Hydrogen in a lens-shaped cavity and an electric field

Hard paraboloids keep an electron to r + z < 4 and r − z < 6, with H = −½∇² − 1/r + 0.05z, in atomic units. Enclose E, the lowest level with L_z = 1, in the 3D continuum.

Bounds are rounded outwards (lower ones down, upper ones up), as are the least and greatest ratios before they are added. Gaps come from the printed numbers.

The cavity runs from z = −3 to 2, so the free atom gives E ≥ −0.125 − 0.15.

With ξ = r + z, η = r − z and ψ = (x + iy) f(ξ)g(η), r(H − ε)ψ/ψ = α(ξ) + β(η) − 1, where
  αf = −ξf″ − 2f′ + (0.0125ξ² − ½εξ)f,
  βg = −ηg″ − 2g′ + (−0.0125η² − ½εη)g.
For positive f and g that vanish at the wall, min α + min β ≥ 1 proves E ≥ ε, and max α + max β ≤ 1 proves E ≤ ε, since (H − ε)ψ/ψ then has one sign (Barta). Put ξ = 4t in f and η = 6t in g, with derivatives in t from now on. When a quotient's numerator and denominator are expanded in t^j(1 − t)^(n − j), it is a weighted mean of the ratios of their coefficients.

At ε = 0.26:
  αf = −0.25t f″ − 0.5f′ − (0.52t − 0.2t²)f, and a finite α needs f″(1) = −2f′(1),
  f = (1 − t)(24 − 14t + t³) = 24 − 38t + 14t² + t³ − t⁴,
  α = (19 − 14.48t + 7.08t² − 2.8t³ − 0.52t⁴ + 0.2t⁵)/(24 − 14t + t³),
  with ratios 19/24 ≈ 0.7917, 80.52/106 ≈ 0.7596, 139.16/184 ≈ 0.7563, 121.56/157 ≈ 0.7743, 52.2/66 ≈ 0.7909, 8.48/11 ≈ 0.7709.
  βg = −(1/6)t g″ − (1/3)g′ − (0.78t + 0.45t²)g, and a finite β needs g″(1) = −2g′(1),
  g = (1 − t)(8 + 2t − 3t² − 2t³ + t⁴) = 8 − 6t − 5t² + t³ + 3t⁴ − t⁵,
  β = (2 + 0.76t − 0.16t² − 3.56t³ + 2.91t⁴ + 0.12t⁵ − 0.45t⁶)/(8 + 2t − 3t² − 2t³ + t⁴),
  with ratios 2/8 ≈ 0.2500, 12.76/50 ≈ 0.2552, 33.64/127 ≈ 0.2649, 43.4/166 ≈ 0.2614, 28.87/117 ≈ 0.2468, 10.42/42 ≈ 0.2481, 1.62/6 ≈ 0.2700.
Since 0.756 + 0.246 > 1, E ≥ 0.26.

At ε = 0.29:
  αf = −0.25t f″ − 0.5f′ − (0.58t − 0.2t²)f,
  f = (1 − t)(15 − 8t − t² + t³) = 15 − 23t + 7t² + 2t³ − t⁴,
  α = (11.5 − 7.7t + 2.64t² − 1.02t³ − 0.78t⁴ + 0.2t⁵)/(15 − 8t − t² + t³),
  with ratios 11.5/15 ≈ 0.7667, 49.8/67 ≈ 0.7433, 86.84/117 ≈ 0.7422, 75.7/100 ≈ 0.7570, 31.8/42 ≈ 0.7571, 4.84/7 ≈ 0.6914.
  3βg = −0.5t g″ − g′ − (2.61t + 1.35t²)g,
  g = (1 − t)(19 + 6t − 5t² − 9t³ + 4t⁴) = 19 − 13t − 11t² − 4t³ + 13t⁴ − 4t⁵,
  β = (13 − 3.59t + 28.69t² − 55.05t³ + 30.24t⁴ + 1.71t⁵ − 5.4t⁶)/[3(19 + 6t − 5t² − 9t³ + 4t⁴)],
  with ratios 13/57 ≈ 0.2281, 74.41/360 ≈ 0.2067, 205.74/930 ≈ 0.2212, 283.81/1233 ≈ 0.2302, 196.33/876 ≈ 0.2241, 71.85/315 ≈ 0.2281, 9.6/45 ≈ 0.2133.
Since 0.767 + 0.231 < 1, E ≤ 0.29.

Polynomials fitted to flatten α and β do better, and are checked exactly. Numerical solutions guide the fits and each ε. The ranges are taken at ε ≈ E, and gaps are relative to the rise 0.400 above the free level. Degree 2 gave no enclosure.
degree | range of α | range of β | lower | upper | relative gap | seconds
3 | 0.095 | 0.13 | 0.23 | 0.41 | 0.45 | 0.2
4 | 0.020 | 0.062 | 0.251 | 0.301 | 0.13 | 0.2
6 | 1.5e-4 | 9.2e-4 | 0.27473 | 0.27533 | 0.0015 | 0.1
8 | 2.1e-7 | 4.3e-6 | 0.2750300 | 0.2750326 | 6.5e-6 | 0.2
11 | 7.5e-11 | 6.2e-9 | 0.2750312788 | 0.2750312823 | 8.8e-9 | 0.2
α and β approach the separation constants 0.7609 and 0.2391 (uncertified).

Varying the limit on r + z:
limit on r + z | lower | upper
2.8 | 0.53049 | 0.53050
3.6 | 0.33901 | 0.33902
4 | 0.27503 | 0.27504
5.6 | 0.12743 | 0.12744